Completing the square for H₄³⁺ as a trigonal pyramid

Nuclei 1–3 (charge 1) are at height z = 0, 1.5 from the z axis, at azimuths 0°, 120° and 240°; nucleus 4 (charge 1) is at (0,0,3). They are held fixed. An electron in ℝ³, at distances r₁, …, r₄ from them, has H = −½Δ − 1/r₁ − 1/r₂ − 1/r₃ − 1/r₄ in atomic units. We bound its ground energy E from below by an inequality that holds point by point.

Bounds are rounded outwards (lower ones down, upper ones up), and the proved floor on W also leaves a small margin. Gaps, and the percentages of them closed, come from the printed numbers.

For any real vector field F, ‖∇ψ + Fψ‖² ≥ 0 shows that E is at least the infimum of W = V + ½div F − ½|F|², V being H's potential. With unit vectors uᵢ pointing away from the nuclei, div uᵢ = 2/rᵢ. So F = u₁ + u₂ + u₃ + u₄ cancels V exactly, but reaches |F| = 4 far away and proves only E ≥ −8.

The point group C₃v makes the sites within {1–3} equivalent. The distances are
site | to 1 | to 2 | to 3 | to 4
1 | 0 | 2.60 | 2.60 | 3.35
4 | 3.35 | 3.35 | 3.35 | 0

Keep those cusps but let F = Σ fᵢuᵢ weaken with tᵢ = rᵢ/(rᵢ + 2.5). Then V + ½div F = Σ [(fᵢ − Zᵢ)/rᵢ + ½uᵢ·∇fᵢ], Zᵢ being the charges. Tuning the coefficients, and then searching among round ones nearby, gives
f₁ = 1 − 2t₁ − 2t₁² + 1.4t₁(t₂+t₃) + t₁t₄,
f₄ = 1 − 1.1t₄ − 1.6t₄² + 0.4t₄(t₁+t₂+t₃),
and the others by symmetry. Far away every t is 1, so Σ fᵢ = 3×0.8 + (−0.5) = 1.9 and W = −1.805. At some nearer points, in floating point, with W from the two rounded columns before it:
point | all tᵢ | all fᵢ | V + ½div F | ½F² | W
centroid | 0.40 0.40 0.40 0.47 | 0.52 0.52 0.52 0.35 | −1.801 | 0.059 | −1.860
midway 1–2 | 0.34 0.34 0.47 0.55 | 0.66 0.66 0.32 0.16 | −1.689 | 0.076 | −1.765
midway 1–4 | 0.40 0.50 0.50 0.40 | 0.60 0.33 0.33 0.53 | −1.544 | 0.178 | −1.722
2.5 beyond 1, seen from the centroid | 0.50 0.66 0.66 0.69 | 0.77 0.34 0.34 −0.02 | −0.578 | 0.970 | −1.548
2.5 beyond 4, seen from the centroid | 0.70 0.70 0.70 0.50 | 0.34 0.34 0.34 0.47 | −0.573 | 1.069 | −1.642
At a nucleus W stays finite, but can depend on the direction of approach: −1.78 ± 0.04 at 1 and −1.76 ± 0.01 at 4. The lowest value that a search finds is −1.8637, at the distances 1.6, 1.6, 1.6, 2.4 from the nuclei. Points prove nothing between them, so interval arithmetic covers space, up to symmetry, with about 30000 boxes, and proves W ≥ −1.865 in all of them and beyond. Hence E ≥ −1.865.

W is concave in the coefficients, so tuning them is a convex problem. The proved floors below come from unrounded coefficients, tuned with a penalty on their size and a margin far away to spare boxes; the last column is the optimum without those, on sample points and uncertified. If ten million boxes give no proof, the penalty is raised, and the table counts only the last try. Gaps are measured from the top of −1.7890 ≤ E ≤ −1.7872, which 17 Sturmian shells give in 1.5 s.
terms in fᵢ | coefficients | E ≥ | gap/(−E) | boxes | time | optimum
tᵢ | 2 | −3 | 68% | 1000 | 1.0 s | −2.97
up to tᵢ² | 4 | −2.97 | 66% | 2000 | 0.3 s | −2.93
up to tᵢ⁴ | 8 | −2.04 | 14% | 30000 | 0.4 s | −2.03
up to tᵢ², tᵢtⱼ | 7 | −1.857 | 3.9% | 50000 | 1.1 s | −1.854
up to tᵢ³, tᵢtⱼ | 9 | −1.848 | 3.4% | 70000 | 1.4 s | −1.846
up to tᵢ⁴, tᵢtⱼ, tᵢ²tⱼ, tᵢtⱼ² | 17 | −1.831 | 2.5% | 300000 | 3.0 s | −1.828

From the optimum −2.93, two more powers of tᵢ close 79% of the gap, and the products tᵢtⱼ instead close 94%. In the second row, 83% of the optimum's Lagrange multipliers sit within 0.125 of {1–3}, where W swings over −2.49 ± 0.45 with the direction. With the products that swing is ± 0.06. Leaving out one product and its symmetric partners lowers the optimum −1.854 to −2.210 for t₁t₄ (3.35 apart) and −2.091 for t₁t₂ (2.60 apart).